Seven quantum particles joined as a network of 9 bonds: bounds from springs

Seven distinguishable particles of mass 1 move in the one-dimensional continuum at zero total momentum. They are bonded along 12, 16, 23, 34, 35, 36, 45, 47, 56, and H = Σpᵢ²/2mᵢ + Σ_bonds v(r), with ħ = 1. Bound the ground-state energy E for v = √r and v = r⁴.

Bounds are rounded outwards (lower ones down, upper ones up), and the constants in their formulas in the safe direction. Percentages come from the printed numbers.

If the kinetic energy is at least Σap², with each p conjugate to its bond, then E is at least the sum of the lowest levels e(a) of ap² + v. The naive split divides each particle's 1/2m equally among its bonds. Any springs kr²/2 on the bonds give a split that wastes nothing: if their ground state has ⟨r²⟩ = (1/2)D on a bond, then a = kD²/2 and p = Σₗ⟨rₗ·r⟩pₗ/⟨r²⟩ (optimized Hall–Post). In the tables D, a and e are rounded down in turn, and sums count each bond of a row. For k = 1 the normal modes' z = ω² solve (z² − 6z + 7)(z⁴ − 12z³ + 48z² − 72z + 29) = 0, and are 0.624, 1.59, 2.40, 3.60, 4.41, 5.38, so Σω = ΣD ≈ 9.92.
bonds | naive a | D | a
12 | 1/4 + 1/4 = 1/2 | 1.19267 | 0.71123
16 | 1/4 + 1/6 = 5/12 | 1.15863 | 0.67121
23 | 1/4 + 1/8 = 3/8 | 1.13263 | 0.64142
34 | 1/8 + 1/6 = 7/24 | 1.03522 | 0.53584
35 | 1/8 + 1/6 = 7/24 | 0.96742 | 0.46795
36 | 1/8 + 1/6 = 7/24 | 0.99158 | 0.49161
45 | 1/6 + 1/6 = 1/3 | 1.06355 | 0.56556
47 | 1/6 + 1/2 = 2/3 | 1.32489 | 0.87766
56 | 1/6 + 1/6 = 1/3 | 1.04900 | 0.55020

For v = √r, scaling gives e(a) ≥ 1.05961 a^(1/5). The best springs obey k ∝ 1/D^(3/4), solved by iteration (0.05 s) and rounded.
bond | naive e | e at k = 1 | tuned k | D | a | e
12 | 0.9224 | 0.98980 | 0.8 | 1.32010 | 0.69706 | 0.98582
16 | 0.8894 | 0.97840 | 0.83 | 1.26278 | 0.66176 | 0.97563
23 | 0.8708 | 0.96955 | 0.85 | 1.22402 | 0.63674 | 0.96814
34 | 0.8281 | 0.93530 | 0.94 | 1.07382 | 0.54195 | 0.93742
35 | 0.8281 | 0.91030 | 1 | 0.98613 | 0.48622 | 0.91730
36 | 0.8281 | 0.91932 | 0.97 | 1.02328 | 0.50784 | 0.92531
45 | 0.8505 | 0.94545 | 0.92 | 1.10599 | 0.56267 | 0.94448
47 | 0.9770 | 1.03231 | 0.71 | 1.55793 | 0.86163 | 1.02851
56 | 0.8505 | 0.94026 | 0.93 | 1.08387 | 0.54626 | 0.93891
Summing over bonds gives E ≥ 7.8449 (naive), 8.62069 (k = 1) and 8.62152 (tuned k). Parabolas α + 0.771 kr²/2 that touch v lie above it, so envelope theory gives Σα + (1/2)Σω ≤ 6.1034 + 4.6322 × √0.771, and E ≤ 10.1708. A Gaussian with variances sD has ⟨H⟩ ≤ 1.1581/s + 7.7015 s^(1/4), so E ≤ 8.6963 at s = 0.666. Write it as exp(−ρ²/4s). Any function of this hyperradius ρ sees at most −0.77207∇² + 5.0809 √ρ in 6 dimensions, the operator that reproduces those terms, so E ≤ 8.6744.
Thus 8.62152 ≤ E ≤ 8.6744. Relative to the best upper bound, the three splits fall short by 9.6%, 0.62% and 0.61%, and the envelope misses by 17%. Tuning the springs closes 2% of the gap left at k = 1.

For v = r⁴, scaling gives e(a) ≥ 1.06036 a^(2/3). The best springs obey k ∝ D, solved by iteration (0.06 s) and rounded.
bond | naive e | e at k = 1 | tuned k | D | a | e
12 | 0.6679 | 0.84487 | 0.93 | 1.24414 | 0.71976 | 0.85161
16 | 0.5915 | 0.81287 | 0.91 | 1.22038 | 0.67764 | 0.81806
23 | 0.5514 | 0.78864 | 0.9 | 1.19858 | 0.64646 | 0.79277
34 | 0.4663 | 0.69953 | 0.84 | 1.12489 | 0.53145 | 0.69571
35 | 0.4663 | 0.63912 | 0.8 | 1.06405 | 0.45288 | 0.62532
36 | 0.4663 | 0.66049 | 0.81 | 1.08375 | 0.47567 | 0.64613
45 | 0.5097 | 0.72516 | 0.86 | 1.15081 | 0.56947 | 0.72850
47 | 0.8092 | 0.97201 | 1 | 1.33188 | 0.88695 | 0.97885
56 | 0.5097 | 0.71197 | 0.86 | 1.13904 | 0.55788 | 0.71858
Summing over bonds gives E ≥ 5.0383 (naive), 6.85466 (k = 1) and 6.85553 (tuned k). Parabolas α + 1.92 kr²/2 that touch v lie below it, so envelope theory gives Σα + (1/2)Σω ≥ −1.6091 + 4.6607 × √1.92, and E ≥ 4.8489. A Gaussian with variances sD has ⟨H⟩ ≤ 1.1652/s + 37.326 s², so E ≤ 6.9937 at s = 0.25. Functions of its hyperradius see at most −0.77680∇² + 0.77763 ρ⁴ in 6 dimensions, so E ≤ 6.9379.
Thus 6.85553 ≤ E ≤ 6.9379. Relative to the best upper bound, the three splits fall short by 27%, 1.2% and 1.2%, and the envelope misses by 30%. Tuning the springs closes 1% of the gap left at k = 1.